Three strictly correlated electrons in a dot of 9 squares

In the continuous plane, the density ρ is constant on unit squares, listed with their lowest corners: A (2,0) 0.5, B (3,0) 0.3, C (4,0) 0.15, D (2,1) 0.2, E (0,2) 0.3, F (1,2) 0.15, G (1,3) 0.3, H (2,3) 0.5, J (1,4) 0.6. Pairs at distance d repel with w = 1/√(d² + 1). V is the least mean repulsion of any plan, a joint distribution of the 3 positions with density ρ.

Bounds on V are rounded outwards (lower ones down, upper ones up), and the constant κ is rounded up. Gaps come from the printed numbers.

With ∫rρ = (6.45, 7.4) and ∫r²ρ = 42.600, the mean d² of a pair is at most (42.600 − 96.363/3) ≈ 10.48, which would need a fixed centre of mass. As w is falling and convex in d², V ≥ 0.885.

A plan on cell centres becomes a continuous one, with the same distances, when all particles slide together across their cells. This one gives V ≤ 1.084:
probability | cells | d² | repulsion, rounded
0.1 | AEH | 8, 9, 5 | 0.3333 + 0.3162 + 0.4082 = 1.0577
0.15 | AGH | 10, 9, 1 | 0.3015 + 0.3162 + 0.7071 = 1.3248
0.25 | AHJ | 9, 17, 2 | 0.3162 + 0.2357 + 0.5774 = 1.1293
0.15 | BEJ | 13, 20, 5 | 0.2673 + 0.2182 + 0.4082 = 0.8937
0.15 | BFJ | 8, 20, 4 | 0.3333 + 0.2182 + 0.4472 = 0.9987
0.15 | CDG | 5, 18, 5 | 0.4082 + 0.2294 + 0.4082 = 1.0458
0.05 | DEJ | 5, 10, 5 | 0.4082 + 0.3015 + 0.4082 = 1.1179

For a lower bound, take any plan and round each coordinate up or down at random, independently and without bias, to a mesh of spacing h. That adds a variance of h²/6 on average, so if w″ ≤ κ the repulsion rises by at most κh²/6 for each pair and axis, or κh² in all. Here w″ peaks at d² = 1.5, and κ = 0.203 suffices. Whatever the plan, each cell's weight goes equally to its corners, giving node occupations m. So for any potential u on the nodes, the rounded plan costs at least the mesh bound, Σmu + min(repulsion − Σu), minimized over all their configurations. For h = 1, with an optimal u rounded:
y = 0, x = 2, 3, 4, 5: m = 0.125, 0.2, 0.1125, 0.0375; u = 0.154, 0.136, 0.088, 0
y = 1, x = 2, 3, 4, 5: m = 0.175, 0.25, 0.1125, 0.0375; u = 0.327, 0.276, 0.176, 0.048
y = 2, x = 0, 1, 2, 3: m = 0.075, 0.1125, 0.0875, 0.05; u = 0.174, 0.314, 0.424, 0.397
y = 3, x = 0, 1, 2, 3: m = 0.075, 0.1875, 0.2375, 0.125; u = 0.214, 0.387, 0.491, 0.365
y = 4, x = 1, 2, 3: m = 0.225, 0.35, 0.125; u = 0.329, 0.39, 0.297
y = 5, x = 1, 2: m = 0.15, 0.15; u = 0.168, 0.217
Rounded down, Σmu is 0.8657 and the minimum is 0.0962, with particles at (4, 1), (0, 2) and (2, 4).

Finer meshes, with upper bounds from sliding plans across cells of side h (the best of which stands for V in gap/V), give
h | nodes | mesh bound | κh², rounded up | V ≥ | V ≤ | gap/V | time
1 | 21 | 0.961 | 0.203 | 0.758 | 1.084 | 32% | 0.02 s
1/2 | 59 | 0.996 | 0.051 | 0.945 | 1.021 | 7.5% | 0.04 s
1/3 | 115 | 1.001 | 0.023 | 0.978 | 1.013 | 3.5% | 0.2 s
1/4 | 189 | 1.0038 | 0.0127 | 0.9911 | 1.0103 | 1.9% | 0.8 s
1/6 | 391 | 1.0053 | 0.0057 | 0.9996 | 1.0083 | 0.86% | 6 s

Averages over the finest plan (uncertified):
one electron in | the others' centre | nearest neighbour
A, around (2.5, 0.5) | (1.8, 3.7) | 2.9
B, around (3.5, 0.5) | (1.5, 3.3) | 3.1
C, around (4.5, 0.5) | (1.9, 2.7) | 2.7
D, around (2.5, 1.5) | (2.3, 2.5) | 2.5
E, around (0.5, 2.5) | (2.7, 2.3) | 2.3
F, around (1.5, 2.5) | (2.6, 2.5) | 2.1
G, around (1.5, 3.5) | (2.7, 1.9) | 2.0
H, around (2.5, 3.5) | (1.8, 2.1) | 2.0
J, around (1.5, 4.5) | (2.4, 1.7) | 2.0